Temple's bound for an excited level of H₆⁵⁺ as a crossed double fork

Nucleus 1 (charge 1) is at (0,0,2); nucleus 2 (charge 1) is at (0,0,−2); nuclei 3,4 (charge 1) are at height z = 4.4, 2 from the z axis, at azimuths 0° and 180°; nuclei 5,6 (charge 1) are at height z = −4.4, 2 from the z axis, at azimuths 90° and 270°. They are held fixed. An electron in ℝ³, at distances r₁, …, r₆ from them, has H = −½Δ − 1/r₁ − … − 1/r₆ in atomic units. We enclose the lowest level E that transforms like z under D₂d, about the centroid, from a trial function's mean ⟨H⟩ and variance σ².

Bounds are rounded outwards (lower ones down, upper ones up), and gaps come from the printed numbers. Each basis's ⟨H⟩ and Eckart's numerator are rounded up, and ρ and Eckart's denominator down.

The point group D₂d makes the sites within {1,2} and {3–6} equivalent. The distances, which the sums use unrounded, are
site | to 1 | to 2 | to 3 | to 4 | to 5 | to 6 | others' charge/distance, summed
1 | 0 | 4 | 3.12 | 3.12 | 6.71 | 6.71 | 1.19
3 | 3.12 | 6.71 | 0 | 4 | 9.24 | 9.24 | 0.936

All trial functions below have E's symmetry. If ρ is at most the next level of that symmetry, then ⟨(H−E)(H−ρ)⟩ ≥ 0, so E ≥ ⟨H⟩ − σ²/(ρ − ⟨H⟩) once ⟨H⟩ < ρ. Birman–Schwinger with N Sturmian shells on each of the 6 sites and a bounded tail certifies these floors under the first three such levels:
N | lowest | second | third | time
2 | −3.57 | −3.56 | −2.44 | 30 ms
4 | −2.13 | −2.02 | −1.44 | 20 ms
6 | −1.82 | −1.62 | −1.10 | 40 ms
8 | −1.73 | −1.48 | −0.980 | 90 ms
12 | −1.70 | −1.40 | −0.945 | 0.5 s
17 | −1.691 | −1.382 | −0.9412 | 5.2 s
So take ρ = −1.39.

As a first trial function u, add up
3e^(−0.1rᵢ²) + 10e^(−0.5rᵢ²) + 7e^(−3rᵢ²) for i = 1, and its negative for i = 2;
3e^(−0.5rᵢ²) + 2e^(−3rᵢ²) for i = 3,4, and its negative for i = 5,6.
With T = −½Δ and V = T − H, normalized u has ⟨T⟩ = 0.532, ⟨V⟩ = 2.198, ‖Tu‖² = 0.9327, 2⟨Tu,Vu⟩ = 3.6654 and ⟨V²⟩ = 5.7736. So ⟨H⟩ is in [−1.666, −1.665] and σ² = ‖Hu‖² − ⟨H⟩² ≈ 0.9327 − 3.6654 + 5.7736 − 2.7742, from unrounded integrals, is at most 0.267, which gives E ≥ −1.666 − 0.267/0.275 ≥ −2.64.

Now give each site Gaussians with exponents 0.01×2.5ʲ, j = 0–32 for s, 0–16 for p, 0–7 for d and 2–5 for f, and keep their combinations of that symmetry; the interval integrals take 18 s. Temple uses the Ritz vector, and Lehmann's bound is Temple's maximized over the basis, which grows in j or in angular momentum, whichever gives the smaller σ². The split is the percentage of σ² within 0.12 of a site, from 0.12 to 1.2, and beyond 1.2 (uncertified).
basis | size | ⟨H⟩ | σ² ≤ | split | Temple | Lehmann | its gap/(−E)
s, j≤4 | 10 | −1.627 | 0.307 | 38/52/10 | −2.93 | −2.71 | 64%
s, j≤7 | 16 | −1.674 | 0.209 | 83/13/4 | −2.41 | −2.26 | 35%
s, j≤11 | 24 | −1.675 | 0.0510 | 76/8/16 | −1.86 | −1.85 | 10%
s, j≤16 | 34 | −1.6754 | 0.0160 | 26/25/49 | −1.732 | −1.723 | 2.8%
sp, j≤16 | 85 | −1.6861 | 0.00568 | 69/10/21 | −1.706 | −1.704 | 1.1%
sp, j≤21 | 95 | −1.68618 | 0.00228 | 25/24/51 | −1.6939 | −1.6922 | 0.36%
spd, j≤21 | 135 | −1.68676 | 0.000496 | 82/5/13 | −1.6885 | −1.6884 | 0.097%
spd, j≤26 | 145 | −1.686766 | 0.000133 | 34/17/49 | −1.68722 | −1.68717 | 0.024%
spdf, j≤26 | 169 | −1.686783 | 5.69×10⁻⁵ | 73/9/18 | −1.68698 | −1.68696 | 0.010%
spdf, j≤32 | 181 | −1.6867832 | 1.95×10⁻⁵ | 20/27/53 | −1.686849 | −1.686834 | 0.0030%
In the last row Temple's bound is 1.95×10⁻⁵/0.297 ≈ 6.6×10⁻⁵ under ⟨H⟩, and beats the Sturmian floor −1.691.

Raising the top exponent from 6.1 to 238 divides σ² by 4.1 and lifts Temple's bound by 0.55, while the unrounded ⟨H⟩ moves by 0.001. A missing cusp costs variance in proportion to (charge × ψ)² at the site. The best ψ has |ψ| = 0.37 at {1,2} and |ψ| = 0.13 at {3–6}, which, counting every site, predicts shares of 80% and 20%; within 0.12 of the sites, the row s, j≤7 has 83% and 17%.

Leaving out some of the 181 functions moves the two unrounded bounds as follows:
left out | ⟨H⟩ rises by | Lehmann falls by
j>11 | 6.0×10⁻⁶ | 0.11
exponents up to 0.025 | 2.2×10⁻⁷ | 2.5×10⁻⁶
p | 0.00081 | 0.0067
d | 0.00032 | 0.0026
f | 1.7×10⁻⁵ | 0.00021
those on {1,2} | 0.072 | 0.051
those on {3–6} | 0.017 | 0.011

The second level's floor from N = 4, −2.02, is under E itself and can't serve as ρ. With ρ = −1.62 from N = 6, Temple's last gap would be 0.00029 in place of 6.6×10⁻⁵. Lehmann's method with two levels under ρ = −0.942 gives E ≥ −1.686804. Its floor for the second level of this symmetry, with the second Ritz value, puts that level in [−1.373361, −1.373328], which is [0.313422, 0.313476] above E. By Eckart's inequality, at most (⟨H⟩ − E)/(ρ − E) ≤ 2.1×10⁻⁵/0.296 ≤ 7.1×10⁻⁵ of the last Ritz vector's squared norm lies outside the true state. Altogether −1.686804 ≤ E ≤ −1.6867832.